Consistent marginals for the spin-½ Heisenberg chain with a field along z

Each site n ∈ ℤ has a spin Sₙ of length ½ (ħ = 1), and

H = Σₙ [Sₙ·Sₙ₊₁ − 0.75 Sᶻₙ].

Bound the ground-state energy per site, e, by requiring a cluster's density matrix to look translation invariant.

Gaps and percentages come from the printed, rounded numbers, unless stated otherwise.

On S₁…S₄, sharing each term equally among its copies gives

K = (1/3) (S₁·S₂ + S₂·S₃ + S₃·S₄) − (3/16) (Sᶻ₁ + Sᶻ₂ + Sᶻ₃ + Sᶻ₄),

whose translates add up to H. The lowest sectors of K begin at −0.132 for total Sᶻ = −1 (4 states), −(3 + 2√3)/12 ≈ −0.5387 for 0 (6) and −0.507 for 1 (4). So e ≥ −0.5387 (bounds are verified and rounded outwards). Averaged over translations, the true state has the same reduced density matrix (marginal) on S₁S₂S₃ and S₂S₃S₄, and minimizing ⟨K⟩ under that condition raises the bound to −0.5104. To see what matters, each row below requires one more operator to have the same mean on all its copies in the cluster. Each was picked for its gain and simplicity, from up to 13 tried at that step. Any last rows that gained almost nothing are left out.

operator | copies' means in the previous optimal density matrix | e ≥ | part of the full gain so far | lost if only this row is dropped (from unrounded values)
Sₙ·Sₙ₊₁ | −0.68, −0.25, −0.68 | −0.5237 | 53% | 9%
Sᶻₙ | 0.19, 0.03, 0.03, 0.19 | −0.5114 | 96% | 21%
SᶻₙSᶻₙ₊₁ | −0.141, −0.144, −0.141 | −0.5104 | 100% | 4%

The multipliers of these conditions add terms that cancel between translates. Rounded, they give the certificate

K′ = 0.18 S₁·S₂ + 0.64 S₂·S₃ + 0.18 S₃·S₄ − 0.14 Sᶻ₁ − 0.235 Sᶻ₂ − 0.235 Sᶻ₃ − 0.14 Sᶻ₄ + 0.28 Sᶻ₁Sᶻ₂ − 0.56 Sᶻ₂Sᶻ₃ + 0.28 Sᶻ₃Sᶻ₄.

On ↑↑↓↓, ↑↓↑↓, ↑↓↓↑, ↓↑↑↓, ↓↑↓↑, ↓↓↑↑ the matrix is [[0.21, 0.32, 0, 0, 0, 0], [0.32, −0.25, 0.09, 0.09, 0, 0], [0, 0.09, −0.115, 0, 0.09, 0], [0, 0.09, 0, −0.305, 0.09, 0], [0, 0, 0.09, 0.09, −0.25, 0.32], [0, 0, 0, 0, 0.32, 0.21]]. The lowest sectors of K′ begin at −0.217 for total Sᶻ = −1, −0.51134 for 0 and −0.508 for 1. So e ≥ −0.5114. The last row's −0.5104 uses the multipliers before rounding, in a separate certificate.

On S₁…S₆, equal shares give −0.5254, and equal marginals on S₁…S₅ and S₂…S₆ give −0.4917.

operator | copies' means in the previous optimal density matrix | e ≥ | part of the full gain so far
Sᶻₙ | 0.36, −0.06, 0.20, 0.20, −0.06, 0.36 | −0.5044 | 62%
Sₙ·Sₙ₊₁ | −0.55, −0.36, −0.46, −0.36, −0.55 | −0.4927 | 97%

Rounded, the multipliers of these conditions give

K″ = 0.11 S₁·S₂ + 0.24 S₂·S₃ + 0.3 S₃·S₄ + 0.24 S₄·S₅ + 0.11 S₅·S₆ − 0.035 Sᶻ₁ − 0.13 Sᶻ₂ − 0.21 Sᶻ₃ − 0.21 Sᶻ₄ − 0.13 Sᶻ₅ − 0.035 Sᶻ₆.

The lowest sectors of K″ begin at −0.49219 for total Sᶻ = 0, −0.49314 for 1 and −0.401 for 2. So e ≥ −0.4932. The last row's −0.4927 uses the multipliers before rounding, and the full −0.4917 uses all the conditions, in separate certificates.

Matrix-product states of bond dimension χ give e ≤ −0.465 (χ = 2), −0.475 (χ = 4), −0.4766 (χ = 8), −0.4768 (χ = 16) and −0.4769 (χ = 32). The best product state found has −0.3203, so the correlation energy is about 0.1566. The table's three lower bounds impose no condition, equal means for the terms of H, and equal marginals. The gap from the third to −0.4769 is given relative to the correlation energy.

cluster | states | no condition | terms of H | marginals | gap | time
S₁S₂ | 4 | −0.75 | −0.75 | −0.75 | 174% | 0.03 s
S₁S₂S₃ | 8 | −0.625 | −0.545 | −0.545 | 43% | 0.03 s
S₁…S₄ | 16 | −0.5387 | −0.5114 | −0.5104 | 21% | 0.05 s
S₁…S₅ | 32 | −0.557 | −0.509 | −0.508 | 20% | 0.06 s
S₁…S₆ | 64 | −0.5254 | −0.4927 | −0.4917 | 9.5% | 0.09 s
S₁…S₇ | 128 | −0.527 | −0.4915 | −0.4913 | 9.2% | 0.2 s
S₁…S₈ | 256 | −0.520 | −0.488 | −0.4858 | 5.7% | 2 s

Hence −0.4858 ≤ e ≤ −0.4769. The lower bound comes from the marginals on S₁…S₈, by a separate certificate that is not printed. On S₁…S₈, operators outside H close 20% of the gap left at −0.488.

uncertified mean | optimum on 4 spins | on 8 | trial state
Sₙ·Sₙ₊₁ | −0.459 | −0.410 | −0.406
Sᶻₙ | 0.069 | 0.101 | 0.094
SᶻₙSᶻₙ₊₁ | −0.138 | −0.114 | −0.117

The optimum has entropy 0.85 bits on S₁…S₄ but 1.22 on S₁S₂S₃, a drop that no translation-invariant state can have. On S₁…S₈ the drop is 0.36 bits.

With coefficient g on O = Sᶻₙ, equal marginals within S₁…S₇ and freshly optimized trial states with χ ≤ 16 give:

g | e ≥ | e ≤ | product state | gap | ⟨O⟩ at the optimum | in the trial state
−0.375 | −0.465 | −0.451 | −0.268 | 7.7% | 0.071 | 0.044
−0.75 | −0.4913 | −0.4768 | −0.3203 | 9.3% | 0.072 | 0.094
−1.125 | −0.5325 | −0.5228 | −0.4082 | 8.5% | 0.145 | 0.153
−1.5 | −0.605 | −0.593 | −0.531 | 19% | 0.214 | 0.229
−2.25 | −0.875001 | −0.874999 | −0.875000 | too little correlation energy | 0.500 | 0.500